An off-centre donor in a parabolic well and a parallel magnetic field

The confinement has ω_x = 2, and B = 0.5 lies along z. In effective atomic units and without spin, H = ½(p + A)² + 2(x − 1)² − 1/r, with A = (0, ½x, 0). Enclose E, the lowest level with even parity under z → −z, in the 3D continuum.

Bounds, including intermediate ones, are rounded outwards (lower ones down, upper ones up), and each ε up to which W ≥ 0 is proved is rounded down. Gaps and percentages come from the printed numbers.

Expanded, H = H₀ − 1/r with H₀ = ½p² + 2.125x² − 4x + ½x p_y + 2. Its normal modes have Ω⁴ − 4.25Ω² = 0, or Ω = 0 and 2.062, and motion along z is free. So its spectrum in the sector starts at E₀ ≈ 1.031.

By the diamagnetic inequality, 0.355(p + A)² − 1/r ≥ −0.5/0.71. The rest of H is at least 0.5433, so E ≥ −0.1610. Giving 0.28p² to the attraction puts its level n = 1 at −0.5/0.56. Then H₀ − 0.28p² has Ω⁴ − 1.87Ω² = 0, or Ω = 0 and 1.3675; and a classical minimum of −14/81, so it's at least 0.5109. Together, E ≥ −0.3820. From above, the trial function e^(−λr) with nℓ, m = 1s, 0 has ⟨H⟩ = 0.5λ² − λ + 2 + 2.125/λ², and λ = 1.8 gives E ≤ 2.4759.

To prove E ≥ ε, show that H − ε has no negative eigenvalue. For a share t of the kinetic energy, write H − ε = [t(p² + λ²)/2 − 1/r] + W. The bracket is diagonal in the Sturmians, which are Coulomb functions with the common exponent λ and ⟨1/r⟩ = 1. Its entries are tλn − 1, with n = radial nodes + ℓ + 1, so only the first few are negative. If W ≥ 0, then W ≥ WP(PWP)⁻¹PW for any projector P (Aronszajn), and with P on a few Sturmians that leaves a finite matrix. For one function φ, with w = ⟨s, Wφ⟩ on each Sturmian s, the determinant changes sign, so that one negative eigenvalue is lifted, if ⟨φ, Wφ⟩ + Σw²/(tλn − 1) < 0. Sturmians left out of a table have w = 0.

Take t = 0.25, λ = 2.5 and ε = 0.06. Then H₀ − 0.125p² has Ω⁴ − 3.1875Ω² = 0, or Ω = 0 and 1.78536; and a classical minimum of −2/47, so it's at least 0.85012. That is at least ε + tλ²/2 = 0.84125, so W ≥ 0. For the single Sturmian φ with nℓ, m = 1s, 0,
  Wφ = [1.875/r − 1.185 + 2.125x² − 4x + ½x p_y]φ.
The table has each operator's element between s and φ at λ = 1. By scaling, w is their sum with the weights −1.185/2.5 = −0.474, 2.125/2.5³ = 0.136, −4/2.5² = −0.64 and 0.5/2.5 = 0.2, plus 1.875 for s = φ.
s (nℓ, m) | overlap | x² | x | x p_y | w | tλn − 1 | w²/(tλn − 1)
1s, 0 | 1 | 1 | 0 | 0 | 1.537 | −0.375 | −6.300
2s, 0 | −√2/2 | −3√2/2 | 0 | 0 | 0.04667 | 0.25 | 0.0087
2p, 1 | 0 | 0 | −1 | 0 | 0.6400 | 0.25 | 1.638
2p, −1 | 0 | 0 | 1 | 0 | −0.6400 | 0.25 | 1.638
3s, 0 | 0 | √3 | 0 | 0 | 0.2356 | 0.875 | 0.06344
3p, 1 | 0 | 0 | 1/2 | 0 | −0.3200 | 0.875 | 0.1170
3p, −1 | 0 | 0 | −1/2 | 0 | 0.3200 | 0.875 | 0.1170
3d, 2 | 0 | 3/2 | 0 | 1/2 | 0.3040 | 0.875 | 0.1056
3d, 0 | 0 | −√6/2 | 0 | 0 | −0.1666 | 0.875 | 0.03172
3d, −2 | 0 | 3/2 | 0 | −1/2 | 0.1040 | 0.875 | 0.012
4s, 0 | 0 | −1/2 | 0 | 0 | −0.06800 | 1.5 | 0.0031
4d, 2 | 0 | −√6/4 | 0 | 0 | −0.08328 | 1.5 | 0.0046
4d, 0 | 0 | 1/2 | 0 | 0 | 0.06800 | 1.5 | 0.0031
4d, −2 | 0 | −√6/4 | 0 | 0 | −0.08328 | 1.5 | 0.0046
The last column and ⟨φ, Wφ⟩ = 1.537 add up to −1.0 < 0. That lifts the bracket's only negative entry, so E ≥ 0.06.

Now P takes all Sturmians with n ≤ N. The upper bound is Rayleigh–Ritz's in the same shells, with its own λ, and both are checked in interval arithmetic.
N | functions | λ | t | lower | upper | gap/binding | seconds, given λ
1 | 1 | 2.5 | 0.25 | 0.06 | 2.5 | 4.9 | 0.01
2 | 4 | 2.2 | 0.212 | 0.35 | 0.96 | 1.2 | 0.02
3 | 10 | 3 | 0.124 | 0.38 | 0.79 | 0.83 | 0.02
5 | 35 | 3 | 0.11 | 0.455 | 0.606 | 0.30 | 0.02
7 | 84 | 3 | 0.103 | 0.496 | 0.558 | 0.12 | 0.08
10 | 220 | 3 | 0.098 | 0.522 | 0.5381 | 0.032 | 0.2
14 | 560 | 4 | 0.057 | 0.5312 | 0.5345 | 0.0067 | 1
With E₀ ≈ 1.03078, the binding energy obeys 0.4962 ≤ E₀ − E ≤ 0.4996, and relative gaps use its lower end. The earlier lower bounds fall short of the best upper one by 140% (diamagnetic inequality), 185% (shared kinetic energy) and 95.6% (one-function projection).

Keeping only the lowest angular momenta, at N = 10 and the same λ, with t searched afresh:
max ℓ | its weight in ψ at N = 14 (uncertified) | lower | upper
0 | 0.4637 | 0.04 | 2.4
1 | 0.3807 | 0.33 | 0.86
2 | 0.0878 | 0.40 | 0.69
3 | 0.0362 | 0.458 | 0.615
4 | 0.0188 | 0.481 | 0.579

At N = 10 and λ = 3, a small t leaves more Sturmians with tλn < 1, and a large t makes W ≥ 0 fail sooner:
t | 1/(tλ) | W ≥ 0 is proved up to ε = | lower
0.01 | 33.3 | 0.9793 | none found
0.02 | 16.7 | 0.9278 | none found
0.05 | 6.67 | 0.7730 | 0.449
0.098 | 3.40 | 0.5242 | 0.522
0.19 | 1.75 | 0.0429 | 0.042

The best Ritz function's moments (uncertified), with the first trial's in brackets, are ⟨1/r⟩ ≈ 0.750 (1.80), ⟨x²⟩ ≈ 1.06 (0.309), ⟨y²⟩ ≈ 1.27 (0.309), ⟨z²⟩ ≈ 1.31 (0.309), ⟨x⟩ ≈ 0.900 (0) and ⟨L_z⟩ ≈ −0.327 (0).

Varying a factor on the confining frequencies:
factor | E₀ | binding at least | at most
0.3 | 0.3905 | 0.62528 | 0.62532
0.7 | 0.7433 | 0.5315 | 0.5329
1 | 1.031 | 0.4962 | 0.4996